Li⁺ in a plasma of screening length 50/3

In atomic units and in the continuum, two electrons around a fixed nucleus have H = Σ (pᵢ²/2 − 3y(rᵢ)) + Σ y(rᵢⱼ), with y = e^(−0.06r)/r and one pair. Bound the lowest energy E.

Final and intermediate bounds are rounded outwards (lower ones down, upper ones up). Gaps come from the printed bounds.

1. Hulthén's potential. The s levels of Hulthén's −3δ/(e^(δr) − 1) are −(3/k − kδ/2)₊²/2, for k = 1, 2, …. The same formula with k > ℓ bounds the others, as lowering the centrifugal 1/r² to δ²/(4 sinh²(δr/2)) keeps it solvable. With δ = 0.06 that potential lies below −3y, so without repulsion E ≥ −2·2.97²/2 ≥ −8.821.
δ = 0.12 fits better: with x = 0.06r, y exceeds δ/(e^(δr) − 1) by 0.06e^(−x)(1/x − 1/sinh x) ≤ 0.06x·e^(−x)/6 < 0.06/16. That costs at most 0.0113 a particle, and E ≥ −2·(2.94²/2 + 0.0113) ≥ −8.667.

2. Bazley's projection. That potential's ground state is (e^(−2.94r) − e^(−3.06r))/r, at −4.3218, and everything else lies at least 3.3696 higher. In it
⟨e^(0.06r)⟩ = (1/5.82 − 2/5.94 + 1/6.06)/(1/5.88 − 2/6 + 1/6.12) ≤ 1.031,
⟨r·e^(0.06r)⟩ = (1/5.82² − 2/5.94² + 1/6.06²)/(1/5.88 − 2/6 + 1/6.12) ≤ 0.5207.
As 1/y(r₁₂) ≤ (r₁ + r₂)e^(0.06(r₁ + r₂)), Cauchy–Schwarz makes y(r₁₂) at least 1/(2·1.031·0.5207) ≥ 0.9313 times the projector on two such orbitals. With n particles in the orbital, the extra energy is at least 0.9313 (n = 2), 3.3696 (n = 1) or 2·3.3696 (n = 0). So E ≥ −8.667 + 0.9313 ≥ −7.736.

3. Trial states. In e^(−3r), ⟨y(r)⟩ = 4·3³/6.06² ≥ 2.94088. The distance u = r₁₂ has the density (27u²/2 + 81u³ + 162u⁴)e^(−6u), so ⟨y(r₁₂)⟩ = 3³/(2·6.06²) + 2·3⁴/6.06³ + 4·3⁵/6.06⁴ ≤ 1.8163. Hence E ≤ 2·(3²/2 − 3·2.94088) + 1.8163 ≤ −6.828.
In e^(−2.7r), ⟨y(r)⟩ = 4·2.7³/5.46² ≥ 2.64098 and ⟨y(r₁₂)⟩ = 2.7³/(2·5.46²) + 2·2.7⁴/5.46³ + 4·2.7⁵/5.46⁴ ≤ 1.6290. Hence E ≤ 2·(2.7²/2 − 3·2.64098) + 1.6290 ≤ −6.926.

Result: −7.736 ≤ E ≤ −6.926. Relative to the trial state's total binding, 6.926, the gaps are 27.4% (δ = 0.06), 25.1% (δ = 0.12) and 11.7% (Bazley). With one particle fewer the energy is at least −(4.3218 + 0.0113) ≥ −4.334, so the last one is bound by at least 2.592.

Second case. Two electrons around a fixed nucleus have H = Σ (pᵢ²/2 − 3y(rᵢ)) + Σ y(rᵢⱼ), with y = e^(−0.15r)/r and one pair.

1. Hulthén's potential. With δ = 0.15 that potential lies below −3y, so without repulsion E ≥ −2·2.925²/2 ≥ −8.556.
δ = 0.3 fits better: with x = 0.15r, y exceeds δ/(e^(δr) − 1) by 0.15e^(−x)(1/x − 1/sinh x) ≤ 0.15x·e^(−x)/6 < 0.15/16. That costs at most 0.0282 a particle, and E ≥ −2·(2.85²/2 + 0.0282) ≥ −8.179.

2. Bazley's projection. That potential's ground state is (e^(−2.85r) − e^(−3.15r))/r, at −4.06125, and everything else lies at least 3.34125 higher. In it
⟨e^(0.15r)⟩ = (1/5.55 − 2/5.85 + 1/6.15)/(1/5.7 − 2/6 + 1/6.3) ≤ 1.080,
⟨r·e^(0.15r)⟩ = (1/5.55² − 2/5.85² + 1/6.15²)/(1/5.7 − 2/6 + 1/6.3) ≤ 0.5544.
As 1/y(r₁₂) ≤ (r₁ + r₂)e^(0.15(r₁ + r₂)), Cauchy–Schwarz makes y(r₁₂) at least 1/(2·1.080·0.5544) ≥ 0.8350 times the projector on two such orbitals. With n particles in the orbital, the extra energy is at least 0.8350 (n = 2), 3.34125 (n = 1) or 2·3.34125 (n = 0). So E ≥ −8.179 + 0.8350 = −7.344.

3. Trial states. In e^(−3r), ⟨y(r)⟩ = 4·3³/6.15² ≥ 2.85544. The distance u = r₁₂ has the density (27u²/2 + 81u³ + 162u⁴)e^(−6u), so ⟨y(r₁₂)⟩ = 3³/(2·6.15²) + 2·3⁴/6.15³ + 4·3⁵/6.15⁴ ≤ 1.7329. Hence E ≤ 2·(3²/2 − 3·2.85544) + 1.7329 ≤ −6.399.
In e^(−2.7r), ⟨y(r)⟩ = 4·2.7³/5.55² ≥ 2.55602 and ⟨y(r₁₂)⟩ = 2.7³/(2·5.55²) + 2·2.7⁴/5.55³ + 4·2.7⁵/5.55⁴ ≤ 1.5462. Hence E ≤ 2·(2.7²/2 − 3·2.55602) + 1.5462 ≤ −6.499.

Result: −7.344 ≤ E ≤ −6.499. Relative to the trial state's total binding, 6.499, the gaps are 31.7% (δ = 0.15), 25.9% (δ = 0.3) and 13.0% (Bazley). With one particle fewer the energy is at least −(4.06125 + 0.0282) ≥ −4.090, so the last one is bound by at least 2.409.

Third case. Two electrons around a fixed nucleus have H = Σ (pᵢ²/2 − 3y(rᵢ)) + Σ y(rᵢⱼ), with y = e^(−0.3r)/r and one pair.

1. Hulthén's potential. With δ = 0.3 that potential lies below −3y, so without repulsion E ≥ −2·2.85²/2 ≥ −8.123.
δ = 0.6 fits better: with x = 0.3r, y exceeds δ/(e^(δr) − 1) by 0.3e^(−x)(1/x − 1/sinh x) ≤ 0.3x·e^(−x)/6 < 0.3/16. That costs at most 0.0563 a particle, and E ≥ −2·(2.7²/2 + 0.0563) ≥ −7.403.

2. Bazley's projection. That potential's ground state is (e^(−2.7r) − e^(−3.3r))/r, at −3.645, and everything else lies at least 3.24 higher. In it
⟨e^(0.3r)⟩ = (1/5.1 − 2/5.7 + 1/6.3)/(1/5.4 − 2/6 + 1/6.6) ≤ 1.168,
⟨r·e^(0.3r)⟩ = (1/5.1² − 2/5.7² + 1/6.3²)/(1/5.4 − 2/6 + 1/6.6) ≤ 0.6192.
As 1/y(r₁₂) ≤ (r₁ + r₂)e^(0.3(r₁ + r₂)), Cauchy–Schwarz makes y(r₁₂) at least 1/(2·1.168·0.6192) ≥ 0.6913 times the projector on two such orbitals. With n particles in the orbital, the extra energy is at least 0.6913 (n = 2), 3.24 (n = 1) or 2·3.24 (n = 0). So E ≥ −7.403 + 0.6913 ≥ −6.712.

3. Trial states. In e^(−3r), ⟨y(r)⟩ = 4·3³/6.3² ≥ 2.72108. The distance u = r₁₂ has the density (27u²/2 + 81u³ + 162u⁴)e^(−6u), so ⟨y(r₁₂)⟩ = 3³/(2·6.3²) + 2·3⁴/6.3³ + 4·3⁵/6.3⁴ ≤ 1.6051. Hence E ≤ 2·(3²/2 − 3·2.72108) + 1.6051 ≤ −5.721.
In e^(−2.7r), ⟨y(r)⟩ = 4·2.7³/5.7² ≥ 2.42326 and ⟨y(r₁₂)⟩ = 2.7³/(2·5.7²) + 2·2.7⁴/5.7³ + 4·2.7⁵/5.7⁴ ≤ 1.4206. Hence E ≤ 2·(2.7²/2 − 3·2.42326) + 1.4206 ≤ −5.828.

Result: −6.712 ≤ E ≤ −5.828. Relative to the trial state's total binding, 5.828, the gaps are 39.4% (δ = 0.3), 27.0% (δ = 0.6) and 15.2% (Bazley). With one particle fewer the energy is at least −(3.645 + 0.0563) ≥ −3.702, so the last one is bound by at least 2.126.